A lower bound worked in full for HPCPH, (4e, 4o)

The model geometry is C2, with these bond lengths in Å: each C–P 1.64; P1–H1, P2–H2 1.40. Angles: P1–C–P2 180°, H1–P1–C 99°. Dihedral: H1–P1–P2–H2 −93°. H is the Coulomb Hamiltonian of 4 electrons in the 4 natural orbitals of a ¹A CASSCF/cc-pVDZ solution, with 17 inner orbitals (9 a, 8 b) kept full.

Orbitals (C2 labels; main atomic weights):
1 (a), 2 (b): π(C–P); P 3p 51%, C 2p 47%
3 (b): π*(C–P); C 2p 49%, P 3p 49%
4 (a): π*(C–P); P 3p 49%, C 2p 49%

With E_pq = Σ_σ a†_pσ a_qσ, and leaving out the constant energy of the nuclei and inner orbitals, H = Σ h_pq E_pq + ½ Σ (pq|rs)(E_pq E_rs − δ_qr E_ps). The integrals below, rounded to whole millihartrees (mEh), define this finite model, whose lower bounds say nothing about the continuum. Those not related to them by permutation symmetry are zero.
h₁₁ = −1355, h₂₂ = −1352, h₃₃ = −1147, h₄₄ = −1143, h₁₄ = 206, h₂₃ = −206
(11|11) = 351, (22|22) = 351, (33|33) = 372, (44|44) = 374, (11|22) = 336, (11|33) = 339, (11|44) = 354, (22|33) = 353, (22|44) = 340, (33|44) = 353
(12|12) = 50, (13|13) = 42, (14|14) = 84, (23|23) = 84, (24|24) = 41, (34|34) = 42
(11|14) = −70, (11|23) = 55, (12|13) = −29, (12|24) = 29, (12|34) = −41, (13|24) = −40, (13|34) = 25, (14|22) = −56, (14|23) = −70, (14|33) = −64, (14|44) = −80, (22|23) = 69, (23|33) = 78, (23|44) = 64, (24|34) = −25

Enclose its lowest singlet energy E by a trial state and a certificate short enough to check.

Energy bounds are rounded outwards (lower ones down, upper ones up), and floors on eigenvalues and the certificate's constant are rounded down. Gaps come from the printed energies.

The determinant Φ with occupations |2200⟩ has E₀ = 2h₁₁ + 2h₂₂ + (11|11) + (22|22) + 4(11|22) − 2(12|12) = −3468. These orthogonal functions have its spin:
E₃₂E₄₁Φ, with squared norm 4 and coupling to Φ −2(13|24) + 4(14|23) = −200
E₃₂²Φ/2, with coupling to Φ (23|23) = 84, lies −2h₂₂ + 2h₃₃ − (22|22) + (33|33) − 4(11|22) + 4(11|33) + 2(12|12) − 2(13|13) = 459 above it
E₄₁²Φ/2, with coupling to Φ (14|14) = 84
E₃₁²Φ/2, with coupling to Φ (13|13) = 42
E₄₂²Φ/2, with coupling to Φ (24|24) = 41
On Φ and these, H − E₀ has the lower triangle [0; −200, 2506; 84, −198, 459; 84, −198, 0, 481; 42, 162, 50, 42, 437; 41, 162, 42, 50, 0, 445]. The coefficients 1, 0.07, −0.13, −0.12, −0.09, −0.08 give E ≤ −3468 − 43.7842/1.0654 ≤ −3509.09. Full CI, which is numerically exact, gives E ≤ −3525.911, so the correlation energy E₀ − E is 57.911 mEh.

On 4 electrons, H is a sum over pairs of K = (h + h′)/3 + v, where h and h′ act on the pair's two electrons and v is their repulsion. A singlet has on average 3 singlet and 3 triplet pairs. Each costs at least K's lowest eigenvalue for its spin (the D condition). The normalized pair 11 has 2×(−1355)/3 + 351 = −552.3, and 12 has (−1355 − 1352)/3 + 336 ± 50. Here are K's blocks, as rounded lower triangles, each with a floor on its eigenvalues that was proved by exact elimination.
Singlet 11, 14, 22, 23, 33, 44: [−552.3; −1.9, −394.7; 50.0, 41.0, −550.3; −41.0, −81.0, 0.5, −396.0; 42.0, 35.4, 84.0, 13.2, −392.7; 84.0, −16.0, 41.0, −35.4, 42.0, −388.0] ≥ −618.5
Singlet 12, 13, 24, 34: [−516.3; −42.7, −453.0; 41.7, −111.0, −450.7; −110.0, 29.7, −29.7, −368.3] ≥ −579.8
Triplet 12, 13, 24, 34: [−616.3; 15.3, −537.0; 16.3, 29.0, −532.7; 30.0, 20.3, 20.3, −452.3] ≥ −624.3
Triplet 14, 23: [−562.7; −1.0, −564.0] ≥ −564.6
So E ≥ −3×618.5 − 3×624.3 = −3728.4, a gap of 350% of the correlation energy.

Holes give the Q condition. The full shell has the Fock elements F₁₁ = −1355 + 351 + 2×336 − 50 + 2×339 − 42 + 2×354 − 84 = 878, F₂₂ = −1352 + 351 + 2×336 − 50 + 2×353 − 84 + 2×340 − 41 = 882, F₃₃ = −1147 + 372 + 2×339 − 42 + 2×353 − 84 + 2×353 − 42 = 1147, F₄₄ = −1143 + 374 + 2×354 − 84 + 2×340 − 41 + 2×353 − 42 = 1158, F₁₄ = −238 and F₂₃ = 233, and the energy tr(h + F) = −932. Its 4 holes have −F for h and the same repulsion, and form 3 singlet and 3 triplet pairs.
Singlet 11, 14, 22, 23, 33, 44: [−234.3; 13.2, −240.7; 50.0, 41.0, −237.0; −41.0, −81.0, −12.3, −239.3; 42.0, 35.4, 84.0, 0.5, −392.7; 84.0, −0.9, 41.0, −35.4, 42.0, −398.0] ≥ −454.7
Singlet 12, 13, 24, 34: [−200.7; −51.7, −294.0; 52.3, −111.0, −299.0; −110.0, 40.3, −38.7, −373.3] ≥ −428.5
Triplet 12, 13, 24, 34: [−300.7; 6.3, −378.0; 5.7, 29.0, −381.0; 30.0, 9.7, 11.3, −457.3] ≥ −464.5
Triplet 14, 23: [−408.7; −1.0, −407.3] ≥ −409.3
So E ≥ −932 − 3×454.7 − 3×464.5 = −3689.6, a gap of 283%.

Subtracting squares first does better. Let γ_pq = ⟨E_pq⟩ and Γ_pq,rs = Σ_στ ⟨a†_pσ a†_qτ a_sτ a_rσ⟩ = Γ_qp,sr = Γ_rs,pq in a real state, so that ⟨H⟩ = Σ h_pq γ_pq + ½ Σ (pr|qs) Γ_pq,rs. ‖B‖² is ⟨B†B⟩ summed over any spin components, and P†_pq = a†_p↑a†_q↓ + a†_q↑a†_p↓ (one term if p = q).
s₁ = ‖P†₁₂ − 0.5P†₁₃ + 0.46P†₂₄ − 0.24P†₃₄‖² = 3.0384 − 1.25γ₁₁ − 1.2116γ₂₂ − 0.3076γ₃₃ − 0.2692γ₄₄ − 1.16γ₁₄ + 1.2208γ₂₃ + Γ₁₂,₁₂ + Γ₁₂,₂₁ + 0.25Γ₁₃,₁₃ + 0.25Γ₁₃,₃₁ + 0.2116Γ₂₄,₂₄ + 0.2116Γ₂₄,₄₂ + 0.0576Γ₃₄,₃₄ + 0.0576Γ₃₄,₄₃ − Γ₁₂,₁₃ + 0.92Γ₁₂,₂₄ − Γ₁₂,₃₁ − 0.48Γ₁₂,₃₄ + 0.92Γ₁₂,₄₂ − 0.48Γ₁₂,₄₃ − 0.46Γ₁₃,₂₄ + 0.24Γ₁₃,₃₄ − 0.46Γ₁₃,₄₂ + 0.24Γ₁₃,₄₃ − 0.2208Γ₂₄,₃₄ − 0.2208Γ₂₄,₄₃
s₂ = ‖P†₁₁ + 0.99P†₂₂ + 0.27P†₃₃ + 0.26P†₄₄‖² = 2.1206 − γ₁₁ − 0.9801γ₂₂ − 0.0729γ₃₃ − 0.0676γ₄₄ + 0.5Γ₁₁,₁₁ + 0.49005Γ₂₂,₂₂ + 0.03645Γ₃₃,₃₃ + 0.0338Γ₄₄,₄₄ + 0.99Γ₁₁,₂₂ + 0.27Γ₁₁,₃₃ + 0.26Γ₁₁,₄₄ + 0.2673Γ₂₂,₃₃ + 0.2574Γ₂₂,₄₄ + 0.0702Γ₃₃,₄₄
s₃ = ‖E₁₄ − 0.99E₂₃ + 0.32E₄₁ − 0.32E₃₂‖² = 0.1024γ₁₁ + 0.1024γ₂₂ + 0.9801γ₃₃ + γ₄₄ + 1.1024Γ₁₄,₄₁ + 1.0825Γ₂₃,₃₂ + 0.64Γ₁₁,₄₄ − 1.2736Γ₁₂,₄₃ − 2.1848Γ₁₃,₄₂ + 0.6336Γ₂₂,₃₃
s₄ = ‖P†₂₂ + 0.83P†₁₄ − 0.46P†₂₃ + 0.21P†₃₃‖² = 2.8451 − 0.6889γ₁₁ − 1.2116γ₂₂ − 0.2557γ₃₃ − 0.6889γ₄₄ + 1.1132γ₂₃ + 0.6889Γ₁₄,₁₄ + 0.6889Γ₁₄,₄₁ + 0.5Γ₂₂,₂₂ + 0.2116Γ₂₃,₂₃ + 0.2116Γ₂₃,₃₂ + 0.02205Γ₃₃,₃₃ + 1.66Γ₁₄,₂₂ − 0.7636Γ₁₄,₂₃ − 0.7636Γ₁₄,₃₂ + 0.3486Γ₁₄,₃₃ − 0.92Γ₂₂,₂₃ + 0.21Γ₂₂,₃₃ − 0.1932Γ₂₃,₃₃
s₅ = ‖P†₁₁ − 0.93P†₂₃ + 0.4P†₁₄ + 0.22P†₄₄‖² = 3.0982 − 1.16γ₁₁ − 0.8649γ₂₂ − 0.8649γ₃₃ − 0.2084γ₄₄ − 0.976γ₁₄ + 0.5Γ₁₁,₁₁ + 0.16Γ₁₄,₁₄ + 0.16Γ₁₄,₄₁ + 0.8649Γ₂₃,₂₃ + 0.8649Γ₂₃,₃₂ + 0.0242Γ₄₄,₄₄ + 0.8Γ₁₁,₁₄ − 1.86Γ₁₁,₂₃ + 0.22Γ₁₁,₄₄ − 0.744Γ₁₄,₂₃ − 0.744Γ₁₄,₃₂ + 0.176Γ₁₄,₄₄ − 0.4092Γ₂₃,₄₄
s₆ = ‖E₁₃ − 0.98E₂₄ + 0.16E₃₁ − 0.15E₄₂‖² = 0.0256γ₁₁ + 0.0225γ₂₂ + γ₃₃ + 0.9604γ₄₄ + 1.0256Γ₁₃,₃₁ + 0.9829Γ₂₄,₄₂ + 0.32Γ₁₁,₃₃ − 0.6136Γ₁₂,₃₄ − 2.008Γ₁₄,₃₂ + 0.294Γ₂₂,₄₄
s₇ = ‖P†₁₃ + 0.37P†₂₄ + 0.31P†₁₂ − 0.06P†₃₄‖² = 2.4732 − 1.0961γ₁₁ − 0.233γ₂₂ − 1.0036γ₃₃ − 0.1405γ₄₄ − 0.1094γ₁₄ − 0.5756γ₂₃ + 0.0961Γ₁₂,₁₂ + 0.0961Γ₁₂,₂₁ + Γ₁₃,₁₃ + Γ₁₃,₃₁ + 0.1369Γ₂₄,₂₄ + 0.1369Γ₂₄,₄₂ + 0.0036Γ₃₄,₃₄ + 0.0036Γ₃₄,₄₃ + 0.62Γ₁₂,₁₃ + 0.2294Γ₁₂,₂₄ + 0.62Γ₁₂,₃₁ − 0.0372Γ₁₂,₃₄ + 0.2294Γ₁₂,₄₂ − 0.0372Γ₁₂,₄₃ + 0.74Γ₁₃,₂₄ − 0.12Γ₁₃,₃₄ + 0.74Γ₁₃,₄₂ − 0.12Γ₁₃,₄₃ − 0.0444Γ₂₄,₃₄ − 0.0444Γ₂₄,₄₃
s₈ = ‖P†₁₄ + 0.72P†₂₃ + 0.25P†₁₁ + 0.08P†₄₄‖² = 3.1057 − 1.0625γ₁₁ − 0.5184γ₂₂ − 0.5184γ₃₃ − 1.0064γ₄₄ − 0.66γ₁₄ + 0.03125Γ₁₁,₁₁ + Γ₁₄,₁₄ + Γ₁₄,₄₁ + 0.5184Γ₂₃,₂₃ + 0.5184Γ₂₃,₃₂ + 0.0032Γ₄₄,₄₄ + 0.5Γ₁₁,₁₄ + 0.36Γ₁₁,₂₃ + 0.02Γ₁₁,₄₄ + 1.44Γ₁₄,₂₃ + 1.44Γ₁₄,₃₂ + 0.16Γ₁₄,₄₄ + 0.1152Γ₂₃,₄₄
s₉ = ‖P†₂₄ − 0.53P†₁₂ − 0.2P†₁₃ + 0.11P†₃₄‖² = 2.666 − 0.3209γ₁₁ − 1.2809γ₂₂ − 0.0521γ₃₃ − 1.0121γ₄₄ + 1.104γ₁₄ − 0.432γ₂₃ + 0.2809Γ₁₂,₁₂ + 0.2809Γ₁₂,₂₁ + 0.04Γ₁₃,₁₃ + 0.04Γ₁₃,₃₁ + Γ₂₄,₂₄ + Γ₂₄,₄₂ + 0.0121Γ₃₄,₃₄ + 0.0121Γ₃₄,₄₃ + 0.212Γ₁₂,₁₃ − 1.06Γ₁₂,₂₄ + 0.212Γ₁₂,₃₁ − 0.1166Γ₁₂,₃₄ − 1.06Γ₁₂,₄₂ − 0.1166Γ₁₂,₄₃ − 0.4Γ₁₃,₂₄ − 0.044Γ₁₃,₃₄ − 0.4Γ₁₃,₄₂ − 0.044Γ₁₃,₄₃ + 0.22Γ₂₄,₃₄ + 0.22Γ₂₄,₄₃

In ⟨H⟩ − 54.4s₁ − 46s₂ − 71.7s₃ − 30s₄ − 28s₅ − 50.4s₆ − 4s₇ − 7s₈ − s₉, these coefficients change:
constant: −3.0384×54.4 − 2.1206×46 − 2.8451×30 − 3.0982×28 − 2.4732×4 − 3.1057×7 − 2.666×1 ≥ −469.24
γ₁₁: −1355 + 1.25×54.4 + 46 − 0.1024×71.7 + 0.6889×30 + 1.16×28 − 0.0256×50.4 + 1.0961×4 + 1.0625×7 + 0.3209×1 ≈ −1184.34
γ₂₂: −1352 + 1.2116×54.4 + 0.9801×46 − 0.1024×71.7 + 1.2116×30 + 0.8649×28 − 0.0225×50.4 + 0.233×4 + 0.5184×7 + 1.2809×1 ≈ −1183.07
γ₃₃: −1147 + 0.3076×54.4 + 0.0729×46 − 0.9801×71.7 + 0.2557×30 + 0.8649×28 − 50.4 + 1.0036×4 + 0.5184×7 + 0.0521×1 ≈ −1208
γ₄₄: −1143 + 0.2692×54.4 + 0.0676×46 − 71.7 + 0.6889×30 + 0.2084×28 − 0.9604×50.4 + 0.1405×4 + 1.0064×7 + 1.0121×1 ≈ −1210.23
γ₁₄: 412 + 1.16×54.4 + 0.976×28 + 0.1094×4 + 0.66×7 − 1.104×1 ≈ 506.39
γ₂₃: −412 − 1.2208×54.4 − 1.1132×30 + 0.5756×4 + 0.432×1 ≈ −509.07
Γ₁₁,₁₁: 175.5 − 0.5×46 − 0.5×28 − 0.03125×7 ≈ 138.28
Γ₁₂,₁₂: 336 − 54.4 − 0.0961×4 − 0.2809×1 ≈ 280.93
Γ₁₂,₂₁: 50 − 54.4 − 0.0961×4 − 0.2809×1 ≈ −5.07
Γ₁₃,₁₃: 339 − 0.25×54.4 − 4 − 0.04×1 = 321.36
Γ₁₃,₃₁: 42 − 0.25×54.4 − 1.0256×50.4 − 4 − 0.04×1 ≈ −27.33
Γ₁₄,₁₄: 354 − 0.6889×30 − 0.16×28 − 7 ≈ 321.85
Γ₁₄,₄₁: 84 − 1.1024×71.7 − 0.6889×30 − 0.16×28 − 7 ≈ −27.19
Γ₂₂,₂₂: 175.5 − 0.49005×46 − 0.5×30 ≈ 137.96
Γ₂₃,₂₃: 353 − 0.2116×30 − 0.8649×28 − 0.5184×7 ≈ 318.81
Γ₂₃,₃₂: 84 − 1.0825×71.7 − 0.2116×30 − 0.8649×28 − 0.5184×7 ≈ −27.81
Γ₂₄,₂₄: 340 − 0.2116×54.4 − 0.1369×4 − 1 ≈ 326.94
Γ₂₄,₄₂: 41 − 0.2116×54.4 − 0.9829×50.4 − 0.1369×4 − 1 ≈ −21.6
Γ₃₃,₃₃: 186 − 0.03645×46 − 0.02205×30 ≈ 183.66
Γ₃₄,₃₄: 353 − 0.0576×54.4 − 0.0036×4 − 0.0121×1 ≈ 349.84
Γ₃₄,₄₃: 42 − 0.0576×54.4 − 0.0036×4 − 0.0121×1 ≈ 38.84
Γ₄₄,₄₄: 187 − 0.0338×46 − 0.0242×28 − 0.0032×7 ≈ 184.75
Γ₁₁,₁₄: −140 − 0.8×28 − 0.5×7 = −165.9
Γ₁₁,₂₂: 50 − 0.99×46 = 4.46
Γ₁₁,₂₃: −58 + 1.86×28 − 0.36×7 = −8.44
Γ₁₁,₃₃: 42 − 0.27×46 − 0.32×50.4 ≈ 13.45
Γ₁₁,₄₄: 84 − 0.26×46 − 0.64×71.7 − 0.22×28 − 0.02×7 ≈ 19.85
Γ₁₂,₁₃: 110 + 54.4 − 0.62×4 − 0.212×1 ≈ 161.71
Γ₁₂,₂₄: 58 − 0.92×54.4 − 0.2294×4 + 1.06×1 ≈ 8.09
Γ₁₂,₃₁: −58 + 54.4 − 0.62×4 − 0.212×1 ≈ −6.29
Γ₁₂,₃₄: −80 + 0.48×54.4 + 0.6136×50.4 + 0.0372×4 + 0.1166×1 ≈ −22.7
Γ₁₂,₄₂: −112 − 0.92×54.4 − 0.2294×4 + 1.06×1 ≈ −161.91
Γ₁₂,₄₃: −140 + 0.48×54.4 + 1.2736×71.7 + 0.0372×4 + 0.1166×1 ≈ −22.31
Γ₁₃,₂₄: −82 + 0.46×54.4 − 0.74×4 + 0.4×1 ≈ −59.54
Γ₁₃,₃₄: 50 − 0.24×54.4 + 0.12×4 + 0.044×1 ≈ 37.47
Γ₁₃,₄₂: −140 + 0.46×54.4 + 2.1848×71.7 − 0.74×4 + 0.4×1 ≈ 39.11
Γ₁₃,₄₃: −128 − 0.24×54.4 + 0.12×4 + 0.044×1 ≈ −140.53
Γ₁₄,₂₂: 58 − 1.66×30 = 8.2
Γ₁₄,₂₃: −82 + 0.7636×30 + 0.744×28 − 1.44×7 = −48.34
Γ₁₄,₃₂: −80 + 0.7636×30 + 0.744×28 + 2.008×50.4 − 1.44×7 ≈ 54.86
Γ₁₄,₃₃: 50 − 0.3486×30 ≈ 39.54
Γ₁₄,₄₄: −160 − 0.176×28 − 0.16×7 ≈ −166.05
Γ₂₂,₂₃: 138 + 0.92×30 = 165.6
Γ₂₂,₃₃: 84 − 0.2673×46 − 0.6336×71.7 − 0.21×30 ≈ 19.98
Γ₂₂,₄₄: 41 − 0.2574×46 − 0.294×50.4 ≈ 14.34
Γ₂₃,₃₃: 156 + 0.1932×30 ≈ 161.8
Γ₂₃,₄₄: −50 + 0.4092×28 − 0.1152×7 ≈ −39.35
Γ₂₄,₃₄: 128 + 0.2208×54.4 + 0.0444×4 − 0.22×1 ≈ 139.97
Γ₂₄,₄₃: −50 + 0.2208×54.4 + 0.0444×4 − 0.22×1 ≈ −38.03
Γ₃₃,₄₄: 42 − 0.0702×46 ≈ 38.77
Sharing each, unrounded, among its equal moments gives new integrals, and a new K.
Singlet 11, 14, 22, 23, 33, 44: [−513.00; 2.05, −503.53; 4.46, 5.80, −512.80; −5.97, 3.26, −2.89, −506.03; 13.45, 27.96, 19.98, −5.58, −438.01; 19.85, 1.94, 14.34, −27.82, 38.77, −437.33] ≥ −518.29
Singlet 12, 13, 24, 34: [−513.27; −7.14, −503.42; 7.49, −10.21, −492.42; −22.50, 32.87, −33.88, −417.40] ≥ −518.30
Triplet 12, 13, 24, 34: [−503.14; −0.85, −448.76; 0.60, −49.33, −449.23; −0.20, 4.60, 4.15, −495.08] ≥ −503.17
Triplet 14, 23: [−449.15; −51.60, −450.41] ≥ −501.39
So E ≥ −469.24 − 3×518.30 − 3×503.17 = −3533.65, a gap of 13%, and with the short trial state −3533.65 ≤ E ≤ −3509.09.

What each square buys, with the weights optimized afresh each time:
square | E ≥ with those up to it | E ≥ with all but it
s₁ | −3663.8 | −3650.9
s₂ | −3617.3 | −3614.0
s₃ | −3587.8 | −3602.0
s₄ | −3572.6 | −3558.3
s₅ | −3548.9 | −3555.7
s₆ | −3535.8 | −3548.2
s₇ | −3534.4 | −3534.9
s₈ | −3533.4 | −3534.4
s₉ | −3533.2 | −3533.4

A semidefinite program over all squares of aa, a†a† and a†a (DQG) certifies −3527.633 (a gap of 3.0%, in 0.02 s). Adding T1 and T2′, the sums of two squares of cubic operators whose three-electron terms cancel, gives −3526.009 (a gap of 0.17%, in 0.04 s).